One electron in SiH₂¹⁵⁺, with neighbouring nuclei 0.5 bohr apart

Nuclei of charges 14, 1 and 1 are fixed with the last two 0.5 bohr from the first, at 120°. In atomic units and in the continuum, an electron has h = −∇²/2 − Σ Zₖ/rₖ. Bound its lowest level E.

Final and intermediate bounds are rounded outwards (lower ones down, upper ones up), with their coefficients rounded in the safe direction and distances between nuclei down. Gaps come from the printed bounds.

1. The united atom. With kinetic shares 7/8, 1/16, 1/16, h is an average of atoms of charge 16, so E ≥ −16²/2 = −128.

2. A ball around each nucleus. For any vector field F, −∇² ≥ div F − F². Take F outward, of size Z(1 − x²) with x = r/a, in disjoint balls of radius a, and zero outside. In a ball that leaves the potential −W, with W ≤ Z²(1 − x²)²/2 + 2Zx/a + Σ Zₖ/(dₖ − ax), summed over the other nuclei at distances dₖ. That sum is convex, so it lies below its chord. The resulting quartic is convex for x ≥ 0.6, and below that x² − x⁴/2 ≥ 0.82x². Outside the balls the attraction is harmonic, so it peaks on a surface, where it's below W. Hence E ≥ −max W.
Nucleus 1, a = 0.4: the chord runs from 2/0.5 = 4 to 2/0.1 = 20, so
W ≤ 102 + 86x − 196x² + 98x⁴ ≤ max(102 + 86²/(4·160.72), 90) ≤ 113.6.
Nuclei 2 and 3, a = 0.1: the chord runs from 14/0.5 + 1/0.866 ≤ 29.16 to 14/0.4 + 1/0.766 ≤ 36.31, so
W ≤ 29.66 + 27.15x − x² + x⁴/2 ≤ max(29.66 + 0.6·27.15 − 0.36·0.82, 56.31) ≤ 56.4.
So E ≥ −113.6.

3. A trial state. Put e^(−s) at nucleus 1, with s = 14r. Its kinetic energy is (1/2)·14², and its potential is 14·v(s), with v = 1/s − (1/s + 1)e^(−2s).
Charge 14 at the centre: v = 1.
Charge 2 at distance 0.5: s = 7 and v ≥ 0.14285.
So E ≤ (1/2)·14² − 14·(14 + 2·0.14285) ≤ −101.9.

Result: −113.6 ≤ E ≤ −101.9. Relative to the trial state's total binding, 101.9, the gaps are 25.6% (united atom) and 11.5% (balls). The nuclei repel by 28/0.5 + 1/(0.5√3) ≥ 57.1, so the total is at least −56.5, above the −98 of separated nuclei.

Second case. Nuclei of charges 14, 1 and 1 are fixed with the last two 1.65 bohr from the first, at 120°.

1. The united atom. As in the last case.

2. A ball around each nucleus.
Nucleus 1, a = 1.32: the chord runs from 2/1.65 ≤ 1.213 to 2/0.33 ≤ 6.061, so
W ≤ 99.213 + 26.07x − 196x² + 98x⁴ ≤ max(99.213 + 26.07²/(4·160.72), 27.283) ≤ 100.28.
Nuclei 2 and 3, a = 0.33: the chord runs from 14/1.65 + 1/2.857 ≤ 8.835 to 14/1.32 + 1/2.527 ≤ 11.01, so
W ≤ 9.335 + 8.236x − x² + x⁴/2 ≤ max(9.335 + 0.6·8.236 − 0.36·0.82, 17.071) ≤ 17.08.
So E ≥ −100.28.

3. A trial state. Put e^(−s) at nucleus 1, with s = 14r. Its kinetic energy is (1/2)·14², and its potential is 14·v(s), with v = 1/s − (1/s + 1)e^(−2s).
Charge 14 at the centre: v = 1.
Charge 2 at distance 1.65: s = 23.1 and v ≥ 0.043290.
So E ≤ (1/2)·14² − 14·(14 + 2·0.043290) ≤ −99.21.

Result: −100.28 ≤ E ≤ −99.21. Relative to the trial state's total binding, 99.21, the gaps are 29.0% (united atom) and 1.1% (balls). The nuclei repel by 28/1.65 + 1/(1.65√3) ≥ 17.31, so the total is at least −82.97, above the −98 of separated nuclei.

Third case. Nuclei of charges 14, 1 and 1 are fixed with the last two 2 bohr from the first, at 120°.

1. The united atom. As in the last case.

2. A ball around each nucleus.
Nucleus 1, a = 1.6: the chord runs from 2/2 = 1 to 2/0.4 = 5, so
W ≤ 99 + 21.5x − 196x² + 98x⁴ ≤ max(99 + 21.5²/(4·160.72), 22.5) ≤ 99.72.
Nuclei 2 and 3, a = 0.4: the chord runs from 14/2 + 1/3.464 ≤ 7.289 to 14/1.6 + 1/3.064 ≤ 9.077, so
W ≤ 7.789 + 6.788x − x² + x⁴/2 ≤ max(7.789 + 0.6·6.788 − 0.36·0.82, 14.077) ≤ 14.08.
So E ≥ −99.72.

3. A trial state. Put e^(−s) at nucleus 1, with s = 14r. Its kinetic energy is (1/2)·14², and its potential is 14·v(s), with v = 1/s − (1/s + 1)e^(−2s).
Charge 14 at the centre: v = 1.
Charge 2 at distance 2: s = 28 and v ≥ 0.035714.
So E ≤ (1/2)·14² − 14·(14 + 2·0.035714) ≤ −98.99.

Result: −99.72 ≤ E ≤ −98.99. Relative to the trial state's total binding, 98.99, the gaps are 29.3% (united atom) and 0.74% (balls). The nuclei repel by 28/2 + 1/(2√3) ≥ 14.28, so the total is at least −85.44, above the −98 of separated nuclei.